Exactly solvable pieces for the spin-1/2 Heisenberg model on the bilayer J₁–J₂ square lattice, J = (1, 1/2, 1)

Spins 1/2 sit on the infinite bilayer J₁–J₂ square lattice. Its 2D cell has two sites (A1, A2), and A1(1,0) is A1 shifted by (1,0) cells. Each cell's nine bonds form three symmetry classes:
class 1, J₁ = 1: A1–A1(1,0), A1–A1(0,1), A2–A2(1,0), A2–A2(0,1) (in a layer, making separate nets)
class 2, J₂ = 1/2: A1–A1(1,1), A1–A1(1,−1), A2–A2(1,1), A2–A2(1,−1) (in a layer, making separate nets)
class 3, J₃ = 1: A1–A2 (rungs, making dimers)
H = Σ J Sᵢ·Sⱼ counts each bond once, with ħ = 1. Bound the ground-state energy per site, e.

Decimal bounds are rounded outwards (lower ones down, upper ones up). Gaps and percentages come from the printed numbers.

Let cₖ be the mean of ⟨S·S⟩ over class k. The classes have 2, 2 and 1/2 bonds per site, so e = 2c₁ + c₂ + (1/2)c₃. An operator inequality on a small piece, averaged over its symmetry copies, constrains c₁, c₂ and c₃ in any state. Minimizing e under such constraints gives a lower bound. A piece's sites are numbered as listed, and a sum of spins shares its letter with its quantum number.

Single bonds allow −3/4 ≤ c₁, c₂, c₃ ≤ 1/4, so e ≥ −21/8, with the optimum c = (−3/4, −3/4, −3/4).

Stars.
(a) On the five-arm star {A1, A2, A1(1,0), A1(−1,0), A1(0,1), A1(0,−1)}, K = S₂+…+S₆ and T = S₁+K give S₁·K = (1/2)T(T+1) − (1/2)K(K+1) − 3/8, with minimum −7/4 at (K, T) = (5/2, 2) (next −5/4 at (3/2, 1), then −3/4 at (1/2, 0)). Its bonds 1–3, 1–4, 1–5, 1–6 (class 1) and 1–2 (class 3) give 4c₁ + c₃ ≥ −7/4, which the last optimum's −15/4 violates.
(b) On the nine-arm star {A1, A2, A1(1,0), A1(−1,0), A1(0,1), A1(0,−1), A1(1,1), A1(1,−1), A1(−1,1), A1(−1,−1)}, K = S₂+…+S₁₀ and T = S₁+K give S₁·K = (1/2)T(T+1) − (1/2)K(K+1) − 3/8, with minimum −11/4 at (K, T) = (9/2, 4) (next −9/4 at (7/2, 3), then −7/4 at (5/2, 2)). Its bonds 1–3, 1–4, 1–5, 1–6 (class 1), 1–7, 1–8, 1–9, 1–10 (class 2) and 1–2 (class 3) give 4c₁ + 4c₂ + c₃ ≥ −11/4, which the last optimum's −27/4 violates.
By (a) and (b), e = (1/4)(4c₁ + c₃) + (1/4)(4c₁ + 4c₂ + c₃) ≥ −7/16 − 11/16 = −9/8, now at c = (−3/8, −1/4, −1/4).

Simplices gain nothing, as c = (−1/4, −1/4, −3/4) has the same energy and satisfies the earlier ones and the one inequality kept for these pieces: 2c₁ + c₂ ≥ −3/4, from equal weights on the triangle {A1, A1(1,0), A1(0,−1)}.

Complete multipartite pieces gain nothing, as c = (−1/4, −1/4, −3/4) still satisfies all 6 inequalities kept for these pieces, which aren't listed here.

Pieces with weighted inner bonds.
(c) On the 5-site piece {A1, A2, A1(1,0), A1(0,1), A1(1,1)}, K = S₃+S₄+S₅, L = S₂+K and T = S₁+L give 3S₁·L + S₃·S₄ + S₃·S₅ + S₄·S₅ = (3/2)T(T+1) − (3/2)L(L+1) + (1/2)K(K+1) − 9/4, with minimum −15/4 at (K, L, T) = (1/2, 1, 1/2) and (3/2, 2, 3/2) (next −9/4 at (3/2, 1, 1/2)). Its bonds 1–3, 1–4, 3–5, 4–5 (class 1), 1–5, 3–4 (class 2) and 1–2 (class 3), counted with their weights, give 8c₁ + 4c₂ + 3c₃ ≥ −15/4, which the last optimum's −21/4 violates.
(d) On the 6-site piece {A1, A2, A1(1,0), A1(0,−1), A1(−1,0), A1(0,1)}, K = S₃+S₄, L = S₅+S₆, M = S₂+K+L and T = S₁+M give 2S₁·M + S₅·S₆ + S₃·S₄ = T(T+1) − M(M+1) + (1/2)L(L+1) + (1/2)K(K+1) − 9/4, with minimum −3 at (K, L, M, T) = (0, 0, 1/2, 0), (0, 1, 3/2, 1) and (1, 1, 5/2, 2) (next −2 at (0, 1, 1/2, 0) and (1, 1, 3/2, 1)), up to swapping like groups of sites. Its bonds 1–3, 1–4, 1–5, 1–6 (class 1), 3–4, 5–6 (class 2) and 1–2 (class 3), counted with their weights, give 8c₁ + 2c₂ + 2c₃ ≥ −3, which the last optimum's −4 violates.
(e) On the four-triangle windmill {A1, A1(1,0), A1(1,1), A1(−1,0), A1(−1,−1), A1(0,1), A1(−1,1), A1(0,−1), A1(1,−1)}, K = S₂+S₃, L = S₄+S₅, M = S₆+S₇, N = S₈+S₉, P = K+L+M+N and T = S₁+P give 2S₁·P + S₈·S₉ + S₆·S₇ + S₄·S₅ + S₂·S₃ = T(T+1) − P(P+1) + (1/2)N(N+1) + (1/2)M(M+1) + (1/2)L(L+1) + (1/2)K(K+1) − 15/4, with minimum −4 at (K, L, M, N, P, T) = (0, 0, 0, 1, 1, 1/2), (0, 0, 1, 1, 2, 3/2), (0, 1, 1, 1, 3, 5/2) and (1, 1, 1, 1, 4, 7/2) (next −3), up to swapping like groups of sites. Its eight class-1 and four class-2 bonds, counted with their weights, give 12c₁ + 8c₂ ≥ −4, which the last optimum's −5 violates.
By (c), (d) and (e), e = (3/22)(8c₁ + 4c₂ + 3c₃) + (1/22)(8c₁ + 2c₂ + 2c₃) + (1/22)(12c₁ + 8c₂) ≥ −45/88 − 3/22 − 2/11 = −73/88, now at c = (−5/22, −7/44, −19/44).

Trial states give upper bounds.
Put A2 down and A1 up, reversing with each step along the second axis. Then 2 of 4, 4 of 4 and 1 of 1 bonds are antiparallel, so c = (0, −1/4, −1/4) and e ≤ −3/8 = −0.375.
On each antiparallel bond of class 1 or 3, with i up and j down, now apply exp(−2iθ SˣᵢSʸⱼ), and write s = sin θ, u = cos θ. These gates commute, and a partner of spin S shortens a site's mean spin by u^(2S). Summing 2S over a site's partners gives m = 3. With g = uᵐ⁻¹, a gated bond's ⟨S·S⟩ is multiplied by gᵢgⱼ + s(gᵢ + gⱼ), and any other's by u^(2S) for each partner that its ends don't share:
  c₁ = −(1/8)u⁴ + (1/8)u⁶ − (1/4)su²
  c₂ = −(1/4)u⁶
  c₃ = −(1/4)u⁴ − (1/2)su²
At s = 0.36, c ≈ (−0.0906, −0.1649, −0.3461) and e ≤ −0.5191.
Or isolate the square {A1, A2(0,1), A2, A1(0,1)}, repeated by (1,1) and (1,−1). Rotation-averaged ground states make all other bonds vanish. On {A1, A2(0,1), A2, A1(0,1)}, K = S₁+S₂, L = S₃+S₄ and T = K+L give K·L = (1/2)T(T+1) − (1/2)L(L+1) − (1/2)K(K+1), with minimum −2 at (K, L, T) = (1, 1, 0). So e ≤ (−2)/4 = −1/2 = −0.5.

Each row keeps the pieces above it, except in the last column. Gaps run from the exact fractions above to the −0.5191 of the gated state, relative to its magnitude.
pieces added | inequalities kept for these pieces (the strongest for each left side) | e ≥ | gap | e ≥ from these and single bonds
single bonds | 6 | −2.6250 | 406% | −2.6250
stars | 19 | −1.1250 | 117% | −1.1250
simplices | 1 | −1.1250 | 117% | −1.1250
complete multipartite pieces | 6 | −1.1250 | 117% | −1.2500
pieces with weighted inner bonds | 76 | −0.8296 | 60% | −0.8296
The last column also rests on:
  2c₁ + 2c₃ ≥ −2, from equal weights on the square {A1, A2(1,0), A2, A1(1,0)} (opposite corners first)
  4c₁ ≥ −2, from equal weights on the square {A1, A1(1,1), A1(1,0), A1(0,1)} (opposite corners first)
  4c₁ + 4c₂ ≥ −2, from equal weights on the square pyramid {A1, A1(1,0), A1(−1,0), A1(0,1), A1(0,−1)}
  for simplices, e = (1/2)c₃ + (2c₁ + c₂) ≥ −3/8 − 3/4 = −9/8
  for complete multipartite pieces, e = (1/4)(2c₁ + 2c₃) + (1/8)(4c₁) + (1/4)(4c₁ + 4c₂) ≥ −1/2 − 1/4 − 1/2 = −5/4
Of the inequalities kept in all rows together, 93 aren't printed above, as no bound in the table needs them.

So −0.8296 ≤ e ≤ −0.5191. The gated state leaves slack 1.3273 in (c), 1.2532 in (d) and 1.5936 in (e). Multiplied by 3/22, 1/22 and 1/22, that is 58%, 18% and 23% of the gap of 0.3105 (99% in all, owing to rounding). With e ≤ −0.5191, single bonds and the lettered inequalities force c₁ ≥ −0.500.

Varying J₃ alone also uses:
  8c₁ + 2c₂ ≥ −5/2, from weights 2 (1–2, 1–3, 1–4, 1–5) and 1 (2–3, 4–5) on the bow tie {A1, A1(1,0), A1(0,−1), A1(−1,0), A1(0,1)}
  7c₁ + 4c₂ ≥ −9/4, from weights 3 (1–2) and 1 (1–3, 1–4, 1–5, 1–6, 2–3, 2–4, 2–5, 2–6) on the 6-site piece {A1, A1(1,0), A1(0,1), A1(0,−1), A1(1,1), A1(1,−1)}
The bound is then a broken line:
J₃ | optimal c | e ≥
0 to 2/9 | (−11/36, −1/36, −1/4) | −23/36 − (1/8)J₃
2/9 to 2/5 | (−1/4, −1/8, −3/8) | −5/8 − (3/16)J₃
2/5 to 3/2 | (−5/22, −7/44, −19/44) | −27/44 − (19/88)J₃
3/2 to 2 | (−1/14, −13/56, −3/4) | −3/8 − (3/8)J₃